Blume–Emery–Griffiths model on the square bilayer, with J₁, J₁′, J₂′, K₁, h and D

The infinite square bilayer consists of the integer points (x, y, z) with z = 0 or 1, with metric R² = x² + y² + z². Each site has a spin S = 0 or ±1, and H = Σ J SᵢSⱼ + Σ K Sᵢ²Sⱼ² + Σ D Sᵢ² − Σ h Sᵢ, counting each pair once, with couplings labelled by symmetry class.

class | R² | example | pairs per site
1 | 1 | (0,0,0) to (1,0,0), Δz = 0 | 2
1′ | 1 | (0,0,0) to (0,0,1), Δz = ±1 | 1/2
2′ | 2 | (0,0,0) to (1,1,0), Δz = 0 | 2

Bound the ground-state energy per site, E₀, for (J₁, J₁′, J₂′, K₁, h, D) = (4, −2, 2, −3, 23, 2), (6, 2, 3, 3, 1, 1), (10, −6, 6, 7, 28, 10) and (3, −3, 3, 3, 13, −2).

With spatial averages M = ⟨S⟩, Q = ⟨S²⟩, C = ⟨SᵢSⱼ⟩ and X = ⟨Sᵢ²Sⱼ²⟩, the energy per site is E = 2J₁C₁ + (1/2)J₁′C₁′ + 2J₂′C₂′ + 2K₁X₁ − hM + DQ. An inequality that holds in every state of a small cluster can be averaged over all the cluster's symmetry images. That makes it a linear constraint on these moments in any configuration, periodic or not. Below, a, b, c, … are the values on a cluster's sites, in order, and brackets give the classes of their pairs. Each step adds a constraint that the last optimum violates, and minimizes E again. The steps were picked from a wider search, with the final certificate known.

For (4, −2, 2, −3, 23, 2), E = −23M + 2Q + 8C₁ − C₁′ + 4C₂′ − 6X₁. Term by term, E ≥ −42 at the moments (M, Q, C₁, C₁′, C₂′, X₁) = (1, 0, −1, 1, −1, 1).
On the site a (0,0,0), the integer N = a has ⟨N⟩ = M and ⟨N²⟩ = Q, so N(N−1) ≥ 0 gives L₁ = −M + Q ≥ 0. It was −1 at the last optimum; now linear programming gives E ≥ −40 at (1, 1, −1, 1, −1, 1).
On (0,0,0), (1,0,0) [in class 1], (a+b−1)(a+b−2) ≥ 0 gives L₂ = 1 − 3M + Q + C₁ ≥ 0. It was −2; now E ≥ −74/3 at (1/3, 1, −1, 1, −1, 1).
On (0,0,0), (1,1,0) [in class 2′], (a+b)(a+b−1) ≥ 0 gives L₃ = −M + Q + C₂′ ≥ 0. It was −1/3; now E ≥ −70/3 at (1/3, 1, −1, 1, −2/3, 1).
On the sites of L₂, (a+b)(a+b−1) ≥ 0 gives L₄ = −M + Q + C₁ ≥ 0. It was −1/3; now E ≥ −45/2 at (1/2, 1, −1/2, 1, −1/2, 1).
On the sites of L₂, −a − b + a² + b² + ab − a²b² ≥ 0 in all 3² states, so L₅ = −2M + 2Q + C₁ − X₁ ≥ 0. It was −1/2; now E ≥ −20 at (1, 1, 1, 1, 0, 1).
On the sites of L₃, −a − b + ab ≥ −1 in all 3² states, so L₆ = 1 − 2M + C₂′ ≥ 0. It was −1; now E ≥ −35/2 at (1/2, 1, −1/2, 1, 0, 1/2).
On the sites of L₂, −a² − b² + a²b² ≥ −1 in all 3² states, so L₇ = 1 − 2Q + X₁ ≥ 0. It was −1/2; now E ≥ −17 at (0, 1, −1, 1, −1, 1).
On the right triangle a (0,0,0), b (1,0,0), c (0,1,0) [ab, ac in class 1; bc in 2′], (a+b+c)(a+b+c−1) ≥ 0 gives L₈ = −3M + 3Q + 4C₁ + 2C₂′ ≥ 0. It was −3; now E ≥ −50/3 at (1/3, 1, −1/3, 1, −1/3, 1).
On the square a (0,0,0), b (1,0,0), c (0,1,0), d (1,1,0) [ab, ac, bd, cd in 1; ad, bc in 2′], N = a+b+c+d has ⟨N⟩ = 4M and ⟨N²⟩ = 4Q + 8C₁ + 4C₂′, so (N−1)(N−2) ≥ 0 gives L₉ = 1 − 6M + 2Q + 4C₁ + 2C₂′ ≥ 0. It was −1; now E ≥ −33/2 at (1/2, 1, 0, 1, 0, 1).
The certificate is E + 33/2 = (22/3)L₅ + (11/3)L₆ + (4/3)L₇ + (1/6)L₉ + (31/3)(1 − Q) + (1 − C₁′), in which no term is negative. From above, a search of periodic cells suggests S = −1 at (0,0,0), (0,0,1); otherwise S = +1, with periods (2,0,0), (0,2,0) (8-site cell). Per cell SᵢSⱼ sums to 0 over 16, 4 over 4 and 0 over 16 pairs, which matches the optimum, so E₀ = −33/2.
Relative to the ordering energy (a uniformly random configuration’s energy minus this one’s), −4/3 + 33/2 = 91/6, the gap went 168%, 155%, 54%, 45%, 40%, 23%, 6.6%, 3.3%, 1.1%, 0, and dropping one constraint reopens it to 15% (L₅), 23% (L₆), 2.6% (L₇) or 1.1% (L₉). For general couplings the multipliers are (2h − 2J₁ − 8J₂′)/3 on L₅, (2J₂′ + h − 4J₁)/3 on L₆, (6K₁ + 2h − 2J₁ − 8J₂′)/3 on L₇, (4J₁ + 4J₂′ − h)/6 on L₉, (4J₁ + 4J₂′ − 12K₁ − h − 3D)/3 on (1 − Q) and −J₁′/2 on (1 − C₁′). Varying h alone, the proof holds for 21 ≤ h ≤ 24. Above 24 the structure is beaten by S = +1 everywhere, with moments (1, 1, 1, 1, 1, 1).

For (6, 2, 3, 3, 1, 1), E = −M + Q + 12C₁ + C₁′ + 6C₂′ + 6X₁. With L₁ to L₉, E ≥ −13 at (−1, 1/2, −1, −1, −1/4, 0).
On the sites of L₂, ab + a²b² ≥ 0 in all 3² states, so L₁₀ = C₁ + X₁ ≥ 0. It was −1; now E ≥ −11 at (−1, 1, −1, −1, −1, 1).
On the sites of L₉, N = a+b+c+d has ⟨N⟩ = 4M and ⟨N²⟩ = 4Q + 8C₁ + 4C₂′, so N(N+1) ≥ 0 gives L₁₁ = M + Q + 2C₁ + C₂′ ≥ 0. It was −3; now E ≥ −35/9 at (1/9, 5/9, −1/9, −1, −4/9, 1/9).
On (0,0,0), (0,0,1) [in class 1′], (a+b)(a+b−1) ≥ 0 gives L₁₂ = −M + Q + C₁′ ≥ 0. It was −5/9; now E ≥ −10/3 at (1/9, 5/9, −1/9, −4/9, −4/9, 1/9).
On the sites of L₉, N = a+b+c+d has ⟨N⟩ = 4M and ⟨N²⟩ = 4Q + 8C₁ + 4C₂′, so N(N−1) ≥ 0 gives L₁₃ = −M + Q + 2C₁ + C₂′ ≥ 0. It was −2/9; now E ≥ −3 at (0, 1/2, 0, −1/2, −1/2, 0).
The certificate is E + 3 = 3L₇ + 3L₁₁ + L₁₂ + 3L₁₃ + 3X₁. Take S = −1 at (0,0,0), (1,1,1); S = +1 at (1,1,0), (0,0,1); otherwise S = 0, with periods (2,0,0), (0,2,0) (8-site cell). Per cell SᵢSⱼ sums to 0 over 16, −2 over 4 and −8 over 16 pairs, which matches the optimum, so E₀ = −3.
Relative to the ordering energy, 10/3 + 3 = 19/3, the gap went 158%, 126%, 14%, 5.3%, 0, and dropping one constraint reopens it to 47% (L₇), 68% (L₁₁), 7.9% (L₁₂) or 5.3% (L₁₃). The simpler choice of S = −1 where x + y + z ≡ 0 mod 2; otherwise S = +1 (4-site cell) has moments (0, 1, −1, −1, 1, 1), so the certificate's nonzero term is X₁ = 1, and it lies 3·1 = 3 above the lower bound.

For (10, −6, 6, 7, 28, 10), E = −28M + 10Q + 20C₁ − 3C₁′ + 12C₂′ + 14X₁. With L₁ to L₁₃, E ≥ −8 at (1/4, 1/2, 0, 1, −1/4, 0).
On the sites of L₁₂, (a−b)(a−b−1) ≥ 0 gives L₁₄ = Q − C₁′ ≥ 0. It was −1/2; now E ≥ −13/2 at (1/4, 1/2, 0, 1/2, −1/4, 0).
On the square a (0,0,0), b (1,0,0), c (0,1,0), d (1,1,0), add these lines, whose means follow the arrows:
  −2(a + b + c + d) → −8M
  ab + ac + bd + cd → 4C₁
  2(ad + bc) → 4C₂′
  a²b² + a²c² + b²d² + c²d² → 4X₁
Over 3⁴ states the least sum is −2, so L₁₅ = 1 − 4M + 2C₁ + 2C₂′ + 2X₁ ≥ 0. It was −1/2; now E ≥ −21/4 at (1/4, 1/4, 0, 1/4, 0, 0).
The certificate is E + 21/4 = (5/2)L₁ + 3L₄ + (7/2)L₁₀ + (3/2)L₁₃ + 3L₁₄ + (21/4)L₁₅. Take S = +1 at (0,0,0), (0,0,1); otherwise S = 0, with periods (2,0,0), (0,2,0) (8-site cell). Per cell SᵢSⱼ sums to 0 over 16, 1 over 4 and 0 over 16 pairs, which matches the optimum, so E₀ = −21/4.
Relative to the ordering energy, 116/9 + 21/4 = 653/36, the gap went 15%, 6.9%, 0, and dropping one constraint reopens it to 1.4% (L₁₀), 12% (L₁₄) or 6.9% (L₁₅). Dropping just L₁, L₄ or L₁₃ costs nothing. As C₂′ = L₁ − 2L₄ + L₁₃, any configuration within ε of E₀ has −(2/3)ε ≤ C₂′ ≤ (2/3)ε.

For (3, −3, 3, 3, 13, −2), E = −13M − 2Q + 6C₁ − (3/2)C₁′ + 6C₂′ + 6X₁. With L₁ to L₁₅, E ≥ −47/8 at (1/4, 3/4, 0, 3/4, −1/2, 1/2).
The certificate is E + 47/8 = (7/6)L₆ + (7/3)L₇ + (13/24)L₉ + (1/12)L₁₃ + (3/2)L₁₄ + (11/6)L₁₅. Take S = −1 at (0,0,0), (0,0,1); S = 0 at (1,0,0), (1,0,1); otherwise S = +1, with periods (2,0,0), (0,2,0) (8-site cell). Per cell SᵢSⱼ sums to 0 over 16, 3 over 4 and −8 over 16 pairs, which matches the optimum, so E₀ = −47/8.
Relative to the ordering energy, 4/3 + 47/8 = 173/24, dropping one constraint reopens the gap to 6.9% (L₆), 20% (L₇), 5.6% (L₉), 6.9% (L₁₄) or 12% (L₁₅). Dropping just L₁₃ costs nothing. As C₂′ = −1/2 + L₆ − (1/2)L₉ + L₁₃, any configuration within ε of E₀ has −1/2 − (12/13)ε ≤ C₂′ ≤ −1/2 + 12ε.

The searches whose results were kept took 0.4 s.